Magnetization steps of spins 1/2 on a rectified heptagonal prism

All 21 sites have spin s = 1/2. H = Σ J Sᵢ·Sⱼ over 42 bonds:
J = 1 on the path 1–2–…–21, 1–3, 1–11, 1–12, 2–9, 2–10, 3–5, 4–8, 4–9, 5–7, 6–18, 6–19, 7–21, 8–21, 10–15, 11–15, 12–14, 13–17, 13–18, 14–16, 16–20, 17–20, 19–21
Bound the lowest energy E(S) of each total spin. With M the total Sᶻ, which M are provably the ground state's in H − hM?

Bounds on E(S) are rounded outwards (lower ones down, upper ones up). Gaps come from the printed bounds.

The polarized state has E(21/2) = 42×0.25 = 10.5. A magnon Σ uᵢS⁻ᵢ lowers this by ε if εuᵢ = Σⱼ J sⱼ(uᵢ − uⱼ). Here Σⱼ J sⱼ is 2 on every site, which leads to ε(ε − 1)(ε − 3)⁷(ε³ − (7/2)ε² + (7/2)ε − 7/8)²(ε³ − (13/2)ε² + (27/2)ε − 71/8)² = 0. The largest ε is 3 (7-fold). Magnons are bosons whose hard cores and SᶻSᶻ repulsion (J > 0) only raise the energy, so E(21/2 − k) ≥ 10.5 − 3k, and ε is the saturation field. A mode with this ε has u = 1 on {1,10} and −1 on {2,11}, and 0 elsewhere. Others live on {4,5,7,8} and {13,14,16,17}. No bond joins these sets, so the bound is attained for k ≤ 3, and M jumps by at least 3 at h = 3.

For S = 9/2, split H − 3M into solvable pieces and their symmetry images, whose minima add up to a lower bound. S(A) sums the spins on the sites A. M′ is a piece's own M:
  0.5 S(1,2,3)² − 1.5M′ is least at spin 1/2: 0.5×0.75 − 1.5×(1/2) = −0.375 [14 images]
The pieces' fields total 2×1.5 = 3 on every site. Subtract the squares' s(s+1) terms, 15.75. The sum is −14×0.375 − 15.75 = −21, so at M = S, E(S) ≥ −21 + 3S.

A moment bound minimizes ⟨H⟩ requiring only ⟨O†O⟩ ≥ 0 for spin polynomials O of a given degree, and that S² acts as S(S+1) in the moments used. From degree 2 it also uses two facts about a sector's lowest state: ⟨[H, Sᵢ·Sⱼ×Sₖ]⟩ = 0, and ⟨[O, [H, O]]⟩ ≥ 0 for O = Σ c Sᵢ·Sⱼ. At S = 9/2 the sizes are 14 (<0.1 s) and 734 (4 s) moments. Certified bounds on E(S), with the pieces retuned for each S:
S | multiplets | magnons ≥ | pieces ≥ | degree 1 ≥ | degree 2 ≥ | trial ≤
19/2 | 20 | 7.500 | 7.500 | −1.501 | 7.132 | 7.500
17/2 | 189 | 4.500 | 4.500 | −4.215 | 3.858 | 4.500
15/2 | 1120 | 1.500 | 1.500 | −6.643 | 0.772 | 1.500
13/2 | 4655 | −1.500 | −1.500 | −8.786 | −2.043 | −1.364
11/2 | 14,364 | −4.500 | −4.500 | −10.643 | −4.464 | −3.866
9/2 | 33,915 | −7.500 | −7.500 | −12.215 | −6.496 | −5.785
7/2 | 62,016 | −10.500 | −10.500 | −13.501 | −8.112 | −7.550
5/2 | 87,210 | −13.500 | −10.500 | −14.501 | −9.180 | −8.300
3/2 | 90,440 | −16.500 | −10.500 | −15.215 | −9.777 | −8.898
1/2 | 58,786 | −19.500 | −10.500 | −15.643 | −10.038 | −9.267

Relative to the spectrum's width, about 10.5 + 9.267 = 19.767, the worst gaps to the trial energies are 52% for magnons (at S = 1/2), 15% for pieces (at S = 7/2), 46% for degree 1 (at S = 19/2) and 4.5% for degree 2 (at S = 5/2).

M = S is lowest wherever its trial energy − hS is below the lower bound − hS′ of every other spin S′. That proves no step below saturation.